Choosing moments to bound the energy of a seven-site cluster with 11 bonds in the Hubbard model

The seven sites have one orbital each, and the 11 bonds are 1–2–3–4–5–6, 1–6, 2–7, 3–7, 4–6, 4–7 and 5–7. The Hamiltonian is H = −t Σ hᵢⱼ + Σ εᵢnᵢ + U Σ nᵢ↑nᵢ↓, where hᵢⱼ = Σσ (c†ᵢσ cⱼσ + h.c.) hops along a bond. Here t = 1 and U = 6, so energies are in units of t. The site energy εᵢ is −2 on site 1, and 0 elsewhere.

E₀ is the lowest energy of this finite lattice model with nine electrons. Which of 11 families of constraints raise a lower bound on it most?

Bounds are rounded outwards (lower ones down, upper ones up), and in the table of candidates, shares between 1.5% and 2% are rounded down. Unless stated otherwise, gaps and percentages come from the printed numbers.

The one-electron levels are −3.485, −2.240, −1.247, 0.445, 1.112, 1.612 and 1.802, so nine free electrons leave an open shell, with one in the orbital at 1.112, at a total of −11.94. With the interaction, the best determinant found gives E₀ ≤ 3.67738, and a Lanczos vector of spin 1/2 over 735 determinants gives E₀ ≤ 2.90102. Their difference, 0.77636, serves as the correlation energy.

A ground state chosen with total Sᶻ = ½ makes the matrix ⟨A†B⟩ positive semidefinite for A, B in any list of operators, and has ⟨A†(Σnᵢ − 9)⟩ = ⟨A†(Sᶻ − ½)⟩ = 0, so the least ⟨H⟩ under these conditions is a lower bound. The first list has 1, cᵢσ, nᵢ, nᵢ↑nᵢ↓, cᵢ↑cᵢ↓, the spins Sᵢ and their adjoints. Averaging over the symmetry (2↔6, 3↔5, 4↔7) leaves 159 unknown moments, and the bound is 0.05887. No state has the optimal moments found. They make site 4 empty, single and double with probabilities p₀ = 0.000, p₁ = 0.900 and p₂ = 0.100, for which Cauchy–Schwarz limits √(⟨h₃₄⟩² + ⟨h₄₅⟩² + ⟨h₄₆⟩² + ⟨h₄₇⟩²) to √(8p₁)(√p₀ + √p₂) = 0.85, yet they have √(1.330² + 0.363² + 0.944² + 0.373²) = 1.71.

At site 2 the equations of motion are
  [c₂↑, H] = −c₁↑ − c₃↑ − c₇↑ + 6n₂↓c₂↑,
  [n₂↓c₂↑, H] = 6n₂↓c₂↑ − (n₂↓c₁↑ − S⁻₂c₁↓ + c†₁↓c₂↑c₂↓) − (n₂↓c₃↑ − S⁻₂c₃↓ + c†₃↓c₂↑c₂↓) − (n₂↓c₇↑ − S⁻₂c₇↓ + c†₇↓c₂↑c₂↓).
They suggest some of these 11 candidates, each taken together with adjoints, spin-rotated images and i ↔ j:
- Hubbard operators: nᵢ↓cᵢ↑ on the 7 sites
- spin-flip hops: c†ᵢ↑cⱼ↓ on the 11 bonds
- triplet pairs: cᵢ↑cⱼ↑ on the 11 bonds
- spin-dressed electrons: Sᶻᵢcⱼ↑ + S⁻ᵢcⱼ↓ on the 11 bonds
- pair-dressed holes: c†ⱼ↓cᵢ↑cᵢ↓ on the 11 bonds
- spin twists: Sᵢ×Sⱼ on the 11 bonds
- assisted hops: Σσ (nᵢ,−σ − ½)c†ᵢσ cⱼσ on the 11 bonds
- distant spin dressings: Sᶻᵢcₖ↑ + S⁻ᵢcₖ↓ on the 10 pairs i, k two bonds apart
- distant pairs: cᵢσ cₖσ′ on the 10 pairs i, k two bonds apart
- two-site density matrices: ρ ⪰ 0 on the 11 bonds
- three-site density matrices: ρ ⪰ 0 on the 17 connected triples

Each round tries every candidate left. The table gives the share of the remaining gap that it closes, and the best is kept. A row ends when its family is kept. We stop after five rounds. Figures for sets whose bounds aren't printed use unrounded values.

candidate | round 1 | round 2 | round 3 | round 4 | round 5
Hubbard operators | 58% | 44%
spin-flip hops | 1% | 24% | 9% | 0.1% | 0.1%
triplet pairs | 0% | 22% | 9% | <0.1% | 0%
spin-dressed electrons | 0% | 35% | 52%
pair-dressed holes | 27% | 12% | 7% | 14% | 16%
spin twists | 0% | 0% | 0% | <0.1% | 0%
assisted hops | 34% | 16% | 16% | 5% | 4%
distant spin dressings | 0% | 1% | 1.7% | 15%
distant pairs | 1.9% | 0% | 0% | 0% | 0%
two-site density matrices | 27% | 0% | 0% | 0% | 0%
three-site density matrices | 68%

round | added | moments | largest block | seconds for the kept set | E₀ ≥ | gap/correlation energy
1 | three-site density matrices | 1641 | 11 | 3.6 | 1.98700 | 118%
2 | Hubbard operators | 1641 | 11 | 4.2 | 2.39325 | 65%
3 | spin-dressed electrons | 1837 | 19 | 6.7 | 2.65692 | 31%
4 | distant spin dressings | 2429 | 29 | 13 | 2.69335 | 27%
5 | pair-dressed holes | 3058 | 40 | 21 | 2.72559 | 23%

The spin-dressed electrons work together with the three-site density matrices: they raise the bound by under 0.001 in round 1, but by 0.318 in round 2. Once the three-site density matrices are in, the gain from Hubbard operators falls from 1.637 to 0.40625. Leaving one family out of the final set multiplies its gap by 1.40 (three-site density matrices), 2.4 (Hubbard operators), 2.5 (spin-dressed electrons), 1.19 (distant spin dressings) and 1.18 (pair-dressed holes).

Here are some uncertified moments of the optima found, beside the symmetry-averaged trial state's.

moment | round 1 | round 2 | round 5 | trial state
⟨n₁⟩ | 1.709 | 1.724 | 1.745 | 1.766
⟨n₂⟩ | 1.240 | 1.236 | 1.231 | 1.234
⟨n₃⟩ | 1.203 | 1.199 | 1.202 | 1.199
⟨n₄⟩ | 1.202 | 1.203 | 1.195 | 1.184
⟨n₁↑n₁↓⟩ | 0.715 | 0.726 | 0.745 | 0.766
⟨n₂↑n₂↓⟩ | 0.261 | 0.254 | 0.253 | 0.256
⟨n₃↑n₃↓⟩ | 0.230 | 0.225 | 0.225 | 0.228
⟨n₄↑n₄↓⟩ | 0.231 | 0.235 | 0.230 | 0.231
⟨h₁₂⟩ | 0.760 | 0.668 | 0.611 | 0.565
⟨h₂₃⟩ | 0.739 | 0.675 | 0.612 | 0.544
⟨h₂₇⟩ | 0.662 | 0.660 | 0.687 | 0.731
⟨h₃₄⟩ | 0.824 | 0.788 | 0.831 | 0.908
⟨h₃₇⟩ | 0.505 | 0.500 | 0.425 | 0.433
⟨h₄₇⟩ | 0.559 | 0.500 | 0.411 | 0.374
⟨S₁·S₂⟩ | −0.060 | −0.015 | −0.006 | 0.011
⟨S₂·S₃⟩ | −0.109 | −0.070 | −0.065 | −0.021
⟨S₂·S₇⟩ | −0.072 | −0.088 | −0.140 | −0.161
⟨S₃·S₄⟩ | −0.206 | −0.194 | −0.249 | −0.311
⟨S₃·S₇⟩ | 0.023 | 0.029 | 0.031 | 0.048
⟨S₄·S₇⟩ | −0.003 | 0.003 | −0.009 | −0.016

With the multipliers checked in interval arithmetic, the families kept give 2.72559 ≤ E₀ ≤ 2.90102. For other values of U, here is the bracket with the first list and Hubbard operators, and the share of it that one more family closes.

U | −8 | −2 | 1 | 2 | 4 | 8 | 16
E₀ ≤ | −40.037 | −18.173 | −9.113 | −6.467 | −1.603 | 7.215 | 23.736
E₀ ≥ | −41.361 | −18.639 | −9.245 | −6.862 | −2.487 | 5.804 | 21.993
spin-flip hops | 1% | 0% | 0% | 0% | 0% | 0% | 0%
triplet pairs | 0% | 0% | 0% | 0% | 0% | 0% | 0%
spin-dressed electrons | 17% | 30% | 67% | 70% | 72% | 71% | 69%
pair-dressed holes | 24% | 25% | 22% | 14% | 7% | 4% | 2%
spin twists | 0% | 0% | 0% | 0% | 0% | 0% | 0%
assisted hops | 3% | 0% | 0% | 3% | 16% | 32% | 46%
distant spin dressings | 5% | 10% | 26% | 20% | 12% | 7% | 5%
distant pairs | 0% | 0% | 0% | 0% | 0% | 0% | 0%
two-site density matrices | 12% | 6% | 5% | 5% | 8% | 15% | 25%
three-site density matrices | 60% | 61% | 47% | 49% | 55% | 60% | 64%